The zero-point energy of springs on an infinite decorated chain of three sites per cell

Each site has a position x and a momentum p = −i∂/∂x. H is the sum of h over all shifts of the site numbers by multiples of 3. Enclose the ground-state energy per cell, e₀, for
  (a) 2h = p₁² + p₂² + p₃² + 3x₁² + 3x₂² + 3x₃² + 2(x₁ − x₂)² + 2(x₂ − x₃)² + 2(x₂ − x₄)² + 2(x₂ − x₅)² + 2(x₂ − x₆)²
  (b) 2h = p₁² + p₂² + p₃² + x₁² + 3x₂² + x₃² + (x₁ − x₂)² + (x₂ − x₃)² + (x₂ − x₄)² + (x₂ − x₅)² + (x₂ − x₆)²
  (c) 2h = p₁² + p₂² + p₃² + x₁² + 3x₂² + x₃² + 2(x₁ − x₂)² + 2(x₂ − x₃)² + 2(x₂ − x₄)² + 4(x₂ − x₅)² + 2(x₂ − x₆)²

Bounds are rounded outwards (lower ones down, upper ones up), and the rounded matrix W has its diagonal lowered where the proof needs it. Percentages come from the rounded numbers as printed.

(a) The potential is xᵀKx/2, with K = {K₁₁ = 7, K₁₂ = −2, K₂₂ = 15, K₂₃ = −2, K₂₄ = −2, K₂₅ = −2, K₂₆ = −2, K₃₃ = 7}, symmetric and periodic, with traces taken per cell. Dropping the springs gives e₀ ≥ 3√3/2 ≥ 2.5980, and a product of Gaussians gives e₀ ≤ ½Σ√Kᵢᵢ = √7 + √15/2 ≤ 4.5823. The exact answer is ½ tr √K, so let W be a rounded, symmetric √K. With A = ∇ + Wx and R = K − W², 2H = A†·A + ΣWᵢᵢ + xᵀRx. If R is diagonally dominant then R ⪰ 0, and ½ tr W is a lower bound. The energy of the state exp(−xᵀWx/2) exceeds that by ¼ tr(RW⁻¹), which is at most (tr R)/(4w) if W ⪰ w > 0.

Take W = {W₁₁ = 2.3, W₁₂ = −0.3, W₂₂ = 3.5, W₂₃ = −0.3, W₂₄ = −0.3, W₂₅ = −0.3, W₂₆ = −0.3, W₃₃ = 2.3}.
Then R = {R₁₁ = 1.53, R₁₂ = −0.35, R₁₃ = −0.18, R₁₄ = −0.09, R₁₅ = −0.09, R₁₆ = −0.09, R₂₂ = 2.21, R₂₃ = −0.35, R₂₄ = −0.35, R₂₅ = −0.08, R₂₆ = −0.35, R₂₇ = −0.09, R₂₈ = −0.09, R₂₉ = −0.09, R₃₃ = 1.53, R₃₄ = −0.09, R₃₅ = −0.09, R₃₆ = −0.09}, whose diagonal dominates by 0.11, 0.11, 0.11. So e₀ ≥ 4.05. Gershgorin's discs give w = 1.7, and e₀ ≤ 4.05 + 5.27/(4·1.7) = 4.825, which does not improve on the earlier upper bound.

Take W = {W₁₁ = 2.45, W₁₂ = −0.35, W₁₃ = −0.05, W₂₂ = 3.65, W₂₃ = −0.35, W₂₄ = −0.35, W₂₅ = −0.3, W₂₆ = −0.35, W₃₃ = 2.45}.
Then R = {R₁₁ = 0.75, R₁₂ = 0.0125, R₁₄ = −0.1225, R₁₅ = −0.105, R₁₆ = −0.1225, R₂₂ = 1.0075, R₂₃ = 0.0125, R₂₄ = 0.0125, R₂₅ = −0.055, R₂₆ = 0.0125, R₂₇ = −0.105, R₂₈ = −0.09, R₂₉ = −0.105, R₃₃ = 0.75, R₃₄ = −0.1225, R₃₅ = −0.105, R₃₆ = −0.1225}, whose diagonal dominates by 0.025, 0.2475, 0.025. So e₀ ≥ 4.275. Gershgorin's discs give w = 1.65, and e₀ ≤ 4.275 + 2.5075/(4·1.65) ≤ 4.6550, which does not improve on the earlier upper bound.

Hence 4.275 ≤ e₀ ≤ 4.5823, a gap of 15% of the upper bound on what the springs add (4.5823 − 2.598 = 1.9843). Numerically (uncertified) e₀ ≈ 4.4978, so the lower bound has 73% of the slack.

(b) Now K = {K₁₁ = 3, K₁₂ = −1, K₂₂ = 9, K₂₃ = −1, K₂₄ = −1, K₂₅ = −1, K₂₆ = −1, K₃₃ = 3}. Without springs, e₀ ≥ 1 + √3/2 ≥ 1.8660, and a product of Gaussians gives e₀ ≤ ½Σ√Kᵢᵢ = 3/2 + √3 ≤ 3.2321.

Take W = {W₁₁ = 1.4, W₁₂ = −0.2, W₂₂ = 2.7, W₂₃ = −0.2, W₂₄ = −0.2, W₂₅ = −0.2, W₂₆ = −0.2, W₃₃ = 1.4}.
Then R = {R₁₁ = 0.96, R₁₂ = −0.22, R₁₃ = −0.08, R₁₄ = −0.04, R₁₅ = −0.04, R₁₆ = −0.04, R₂₂ = 1.47, R₂₃ = −0.22, R₂₄ = −0.22, R₂₆ = −0.22, R₂₇ = −0.04, R₂₈ = −0.04, R₂₉ = −0.04, R₃₃ = 0.96, R₃₄ = −0.04, R₃₅ = −0.04, R₃₆ = −0.04}, whose diagonal dominates by 0.2, 0.35, 0.2. So e₀ ≥ 2.75. Gershgorin's discs give w = 1, and e₀ ≤ 2.75 + 3.39/(4·1) = 3.5975, which does not improve on the earlier upper bound.

Take W = {W₁₁ = 1.55, W₁₂ = −0.25, W₁₃ = −0.05, W₂₂ = 2.85, W₂₃ = −0.25, W₂₄ = −0.25, W₂₅ = −0.2, W₂₆ = −0.25, W₃₃ = 1.55}.
Then R = {R₁₁ = 0.47, R₁₂ = 0.0375, R₁₃ = 0.03, R₁₄ = −0.0625, R₁₅ = −0.05, R₁₆ = −0.0625, R₂₂ = 0.5475, R₂₃ = 0.0375, R₂₄ = 0.0375, R₂₅ = 0.015, R₂₆ = 0.0375, R₂₇ = −0.05, R₂₈ = −0.04, R₂₉ = −0.05, R₃₃ = 0.47, R₃₄ = −0.0625, R₃₅ = −0.05, R₃₆ = −0.0625}, whose diagonal dominates by 0.015, 0.0875, 0.015. So e₀ ≥ 2.975. Gershgorin's discs give w = 1, and e₀ ≤ 2.975 + 1.4875/(4·1) = 1071/320 ≤ 3.3469, which does not improve on the earlier upper bound.

Hence 2.975 ≤ e₀ ≤ 3.2321, a gap of 19% of the upper bound on what the springs add (3.2321 − 1.866 = 1.3661). Numerically e₀ ≈ 3.1775, so the lower bound has 79% of the slack.

(c) Now K = {K₁₁ = 5, K₁₂ = −2, K₂₂ = 19, K₂₃ = −2, K₂₄ = −2, K₂₅ = −4, K₂₆ = −2, K₃₃ = 5}. Without springs, e₀ ≥ 1 + √3/2 ≥ 1.8660, and a product of Gaussians gives e₀ ≤ ½Σ√Kᵢᵢ = √5 + √19/2 ≤ 4.4156.

Keeping only the diagonal and the bonds, take W = {W₁₁ = 1.7, W₁₂ = −0.4, W₂₂ = 3.9, W₂₃ = −0.4, W₂₄ = −0.4, W₂₅ = −0.5, W₂₆ = −0.4, W₃₃ = 1.7}.
Then R = {R₁₁ = 1.79, R₁₂ = 0.04, R₁₃ = −0.32, R₁₄ = −0.16, R₁₅ = −0.2, R₁₆ = −0.16, R₂₂ = 2.65, R₂₃ = 0.04, R₂₄ = 0.04, R₂₅ = −0.42, R₂₆ = 0.04, R₂₇ = −0.2, R₂₈ = −0.25, R₂₉ = −0.2, R₃₃ = 1.79, R₃₄ = −0.16, R₃₅ = −0.2, R₃₆ = −0.16}, whose diagonal dominates by 0.35, 0.35, 0.35. So e₀ ≥ 3.65. Gershgorin's discs give w = 0.9, and e₀ ≤ 3.65 + 6.23/(4·0.9) = 1937/360 ≤ 5.3806, which does not improve on the earlier upper bound.

Keeping only the entries with |i − j| ≤ 6, take W = {W₁₁ = 2.1, W₁₂ = −0.36, W₁₃ = −0.06, W₁₄ = −0.04, W₁₅ = −0.04, W₁₆ = −0.04, W₂₂ = 4.16, W₂₃ = −0.36, W₂₄ = −0.36, W₂₅ = −0.52, W₂₆ = −0.36, W₂₇ = −0.04, W₂₈ = −0.04, W₃₃ = 2.06, W₃₄ = −0.04, W₃₅ = −0.04, W₃₆ = −0.04}.
Then R = {R₁₁ = 0.3176, R₁₂ = −0.0096, R₁₃ = −0.0176, R₁₄ = 0.0048, R₁₅ = 0.0176, R₁₆ = 0.0176, R₁₇ = −0.032, R₁₈ = −0.0384, R₁₉ = −0.0176, R₁,₁₀ = −0.0016, R₁,₁₁ = −0.0016, R₂₂ = 0.6272, R₂₃ = −0.0224, R₂₄ = −0.008, R₂₅ = −0.0176, R₂₆ = −0.0016, R₂₇ = 0.02, R₂₈ = 0.0192, R₂₉ = −0.2328, R₂,₁₀ = −0.0368, R₂,₁₁ = −0.0432, R₂,₁₂ = −0.016, R₂,₁₃ = −0.0016, R₂,₁₄ = −0.0016, R₃₃ = 0.4856, R₃₄ = 0.0032, R₃₅ = 0.016, R₃₆ = 0.016, R₃₇ = −0.032, R₃₈ = −0.0384, R₃₉ = −0.0176, R₃,₁₀ = −0.0016, R₃,₁₁ = −0.0016}, whose diagonal dominates by 0.0176, 0.0016, 0. So e₀ ≥ 4.16. Gershgorin's discs give w = 1.08, and e₀ ≤ 4.16 + 1.4304/(4·1.08) = 2021/450 ≤ 4.4912, which does not improve on the earlier upper bound.

Hence 4.16 ≤ e₀ ≤ 4.4156, a gap of 10% of the upper bound on what the springs add (4.4156 − 1.866 = 2.5496). Numerically e₀ ≈ 4.2980, so the lower bound has 54% of the slack.